Critical couplings of the well e^(−2r) (1 − e^(−r))³, from Birman–Schwinger traces

In the continuum in three dimensions, H = −∇² − g v(r) (ħ = 1, mass ½), with v(r) = e^(−2r) (1 − e^(−r))³. Bound states with ℓ = 0 appear at couplings g₁ < g₂ < …. Bound the first two from the sums Tₙ = Σⱼ gⱼ⁻ⁿ, then repeat for v multiplied by e^(−r) and for v multiplied by r.

Bounds are rounded outwards (lower ones down, upper ones up). Percentages come from the printed numbers.

At zero energy the reduced radial function obeys f″ = −g v f. Starting from f(∞) = 1, it is regular when the Jost function D(g) = f(0) vanishes. In f = Σ(−g)ⁿfₙ, with f₀ = 1, each fₙ₊₁ is v fₙ integrated twice from infinity. With D = Σ(−g)ⁿdₙ:

v f₀ = e^(−2r) − 3e^(−3r) + 3e^(−4r) − e^(−5r)
f₁ = e^(−2r)/4 − e^(−3r)/3 + 3e^(−4r)/16 − e^(−5r)/25
d₁ = 1/4 − 1/3 + 3/16 − 1/25 = 77/1200 ≈ 0.06416667
v f₁ = e^(−4r)/4 − 13e^(−5r)/12 + 31e^(−6r)/16 − 741e^(−7r)/400 + 1219e^(−8r)/1200 − 123e^(−9r)/400 + e^(−10r)/25
f₂ = e^(−4r)/64 − 13e^(−5r)/300 + 31e^(−6r)/576 − 741e^(−7r)/19600 + 1219e^(−8r)/76800 − 41e^(−9r)/10800 + e^(−10r)/2500
d₂ = 1/64 − 13/300 + 31/576 − 741/19600 + 1219/76800 − 41/10800 + 1/2500 = 661363/846720000 ≈ 0.0007810882
d₃ ≈ 3.924635×10⁻⁶, d₄ ≈ 1.072164×10⁻⁸, d₅ ≈ 1.838516×10⁻¹¹

Decimals are shown rounded, and later steps use unrounded values. D is the determinant Π(1 − g/gⱼ) of a positive kernel, so T₁ = d₁, T₂ = d₁T₁ − 2d₂, and so on by Newton's identities:

T₂ = 5929/1440000 − 661363/423360000 = 1081763/423360000 ≈ 0.002555185
T₃ ≈ 0.0001639577 − 0.00005011983 + 0.00001177390 ≈ 0.0001256118
T₄ ≈ 8.0600882×10⁻⁶ − 1.9958246×10⁻⁶ + 2.518307×10⁻⁷ − 4.28866×10⁻⁸ ≈ 6.273208×10⁻⁶
T₅ ≈ 3.138491×10⁻⁷

Positivity means Tₙ^(−1/n) < g₁ < Tₙ₋₁/Tₙ. By Bonferroni's inequalities, the first zero of D cut off at order n is a lower bound for odd n and an upper one for even n. A validated node count gives 19.9829246 < g₁ < 19.9829247, and brackets give each printed bound's relative error, from the middle of that interval.

n | Tₙ^(−1/n) | Tₙ₋₁/Tₙ | zero at order n
1 | 15.5 (22%) | none | 15.5 (22%)
2 | 19.78 (1.0%) | 25.2 (26%) | 20.91 (4.6%)
3 | 19.967 (0.080%) | 20.35 (1.8%) | 19.939 (0.22%)
4 | 19.9814 (0.0076%) | 20.024 (0.21%) | 19.9845 (0.0079%)
5 | 19.98277 (0.00077%) | 19.9880 (0.025%) | 19.982888 (0.00018%)

Four traces also define a 2×2 Ritz problem, (T₁ − gT₂)(T₃ − gT₄) = (T₂ − gT₃)², or g² − 325.1218g + 6102.769 = 0. Its roots G₁ ≈ 20.0012 and G₂ ≈ 305.12 give g₁ ≤ 20.002, 2.2 times closer than T₃/T₄, and g₂ ≤ 306. Taking G₂⁻⁴ ≈ 1.15×10⁻¹⁰ out of T₄ raises that trace's bound from 19.98147 to g₁ ≥ 19.98156, which removes 6.2% of its error. Taking G₁⁻² ≈ 0.0024997 out of T₂ gives g₂ ≥ 134, which is 13% below the node count's g₂ ≈ 153.95.

For v multiplied by e^(−r):
v f₀ = e^(−3r) − 3e^(−4r) + 3e^(−5r) − e^(−6r)
f₁ = e^(−3r)/9 − 3e^(−4r)/16 + 3e^(−5r)/25 − e^(−6r)/36
d₁ = 1/9 − 3/16 + 3/25 − 1/36 = 19/1200 ≈ 0.01583333
v f₁ = e^(−6r)/9 − 25e^(−7r)/48 + 1219e^(−8r)/1200 − 3821e^(−9r)/3600 + 757e^(−10r)/1200 − 61e^(−11r)/300 + e^(−12r)/36
f₂ = e^(−6r)/324 − 25e^(−7r)/2352 + 1219e^(−8r)/76800 − 3821e^(−9r)/291600 + 757e^(−10r)/120000 − 61e^(−11r)/36300 + e^(−12r)/5184
d₂ ≈ 0.00004679115
d₃ ≈ 5.688445×10⁻⁸, d₄ ≈ 3.754739×10⁻¹¹
T₂ = 361/1440000 − 129435289/1383117120000 ≈ 0.0001571121
T₃ ≈ 2.487609×10⁻⁶ − 7.408599×10⁻⁷ + 1.706533×10⁻⁷ ≈ 1.917402×10⁻⁶
T₄ ≈ 3.035887×10⁻⁸ − 7.351458×10⁻⁹ + 9.006704×10⁻¹⁰ − 1.501896×10⁻¹⁰ ≈ 2.375789×10⁻⁸
Then g² − 1332.571g + 100933.3 = 0, so 80.5470 ≤ g₁ ≤ 80.621 and, from T₂, 553 ≤ g₂ ≤ 1252.

For v multiplied by r:
v f₀ = r e^(−2r) − 3r e^(−3r) + 3r e^(−4r) − r e^(−5r)
f₁ = (1/4 + r/4)e^(−2r) − (2/9 + r/3)e^(−3r) + (3/32 + 3r/16)e^(−4r) − (2/125 + r/25)e^(−5r)
d₁ = 1/4 − 2/9 + 3/32 − 2/125 = 3799/36000 ≈ 0.1055278
d₂ ≈ 0.001992143, d₃ ≈ 0.00001532906, d₄ ≈ 6.378591×10⁻⁸
T₂ = 14432401/1296000000 − 1785296063263/448084224000000 ≈ 0.007151825
T₃ ≈ 0.0007547162 − 0.0002102265 + 0.00004598718 ≈ 0.0005904769
T₄ ≈ 0.000062311717 − 0.000014247461 + 1.617641×10⁻⁶ − 2.55144×10⁻⁷ ≈ 0.00004942675
Then g² − 205.6346g + 2311.919 = 0, so 11.92644 ≤ g₁ ≤ 11.9357 and, from T₂, 86.9 ≤ g₂ ≤ 193.7.

In these two cases node counts give g₁ ≈ 80.5521 and 11.92704, and g₂ ≈ 634.07 and 99.107, so g₂/g₁ goes from 7.70 to 7.87 and 8.31. Bargmann's 1/T₁ now falls short of g₁ by 22% and 21%, and T₂^(−1/2) by 0.96% and 0.86%.